Particular solutions in a notched pentagon

The vertices are A(0, 0), B(5, 0), C(6, 2), D(1, 2) and E(0, 3), anticlockwise. Enclose the lowest eigenvalues of the continuum −∇² with hard walls.

Bounds are rounded outwards (lower ones down, upper ones up), and the relative error ε is rounded up.

In polar coordinates about a corner, with θ = 0 on the next side and continuous across the polygon, write [ν] = J_ν(1.66r) sin νθ. If ν is a multiple of 180°/angle, this vanishes on both adjacent sides. The sum u of the terms below solves −∇²u = 1.66²u exactly, and is fitted to be small on the walls. Every fit starts from an accurate finite-element estimate of the level.

corner | angle | terms | r, θ at (2.8, 1) | value there
A | 90° | 0.94[2] + 0.92[4] | 2.973, 19.7° | 0.391
B | 116.57° | 0.79[1.544] − 0.27[3.088] + 0.13[4.633] | 2.417, 92.1° | 0.229
C | 63.43° | 0.14[2.838] − 1.1[5.675] | 3.353, 17.4° | −0.238
D | 225° | 0.55[4/5] − 0.87[8/5] + 0.54[12/5] − 0.08[16/5] + 0.45[4] − 0.38[24/5] + 0.34[28/5] | 2.059, 195.9° | 0.635
E | 45° | 0.07[4] | 3.441, 54.5° | −0.017

side | u at its midpoint, corner by corner | proved bound on its size along the side
AB | −0.094 + 0.089 + 0.007 = 0.002 | 0.023
BC | −0.101 + 0.088 + 0.018 = 0.005 | 0.023
CD | −0.066 + 0.125 − 0.022 = 0.037 | 0.040
DE | −0.097 + 0.027 + 0.053 = −0.017 | 0.022
EA | 0.00728 + 0.05198 − 0.05932 = −0.00006 | 0.011

On the disc of radius 1 about (2.8, 1), the angular mean of u is 1.000 J₀(1.66r), whose square integrates to 1.000²π×1²(J₀² + J₁²), with J₀ = 0.421 and J₁ = 0.575 at the rim. So ‖u‖ ≥ 1.26. Then ε = (wall maximum)√area/‖u‖ ≤ 0.040√11.5/1.26 ≤ 0.11, and Moler–Payne puts a level between 1.66²/(1 ± ε), in [2.48, 3.10]. It is λ₁, since finite elements prove λ₂ ≥ 3.74. Longer sums, with the wavenumber refitted, give:

terms | relative error ε | lower | upper | time
16 | 0.10 | 2.51 | 3.07 | 0.2 s
24 | 0.0028 | 2.784 | 2.801 | 0.2 s
32 | 0.00044 | 2.7913 | 2.7939 | 0.3 s
40 | 0.00011 | 2.79230 | 2.79292 | 0.3 s
48 | 1.7×10⁻⁵ | 2.792564 | 2.792660 | 0.4 s

With one corner left out and all 32 terms placed at the others, ε is 0.14 without D (ν = 4/5), 0.014 without B (ν = 1.544), 0.00049 without C (ν = 2.838), 0.00047 without E (ν = 4) and 0.00036 without A (ν = 2).

Higher levels are enclosed in the same way, and numbered by finite-element bounds on their neighbours.

level | the one before ≤ | the next ≥ | ε, 48 terms | enclosure
2 | 2.80 | 5.34 | 3.4×10⁻⁵ | 3.77101 to 3.77127
3 | 3.78 | 7.56 | 4.3×10⁻⁵ | 5.40425 to 5.40472
4 | 5.41 | 9.87 | 5.6×10⁻⁵ | 7.67244 to 7.67331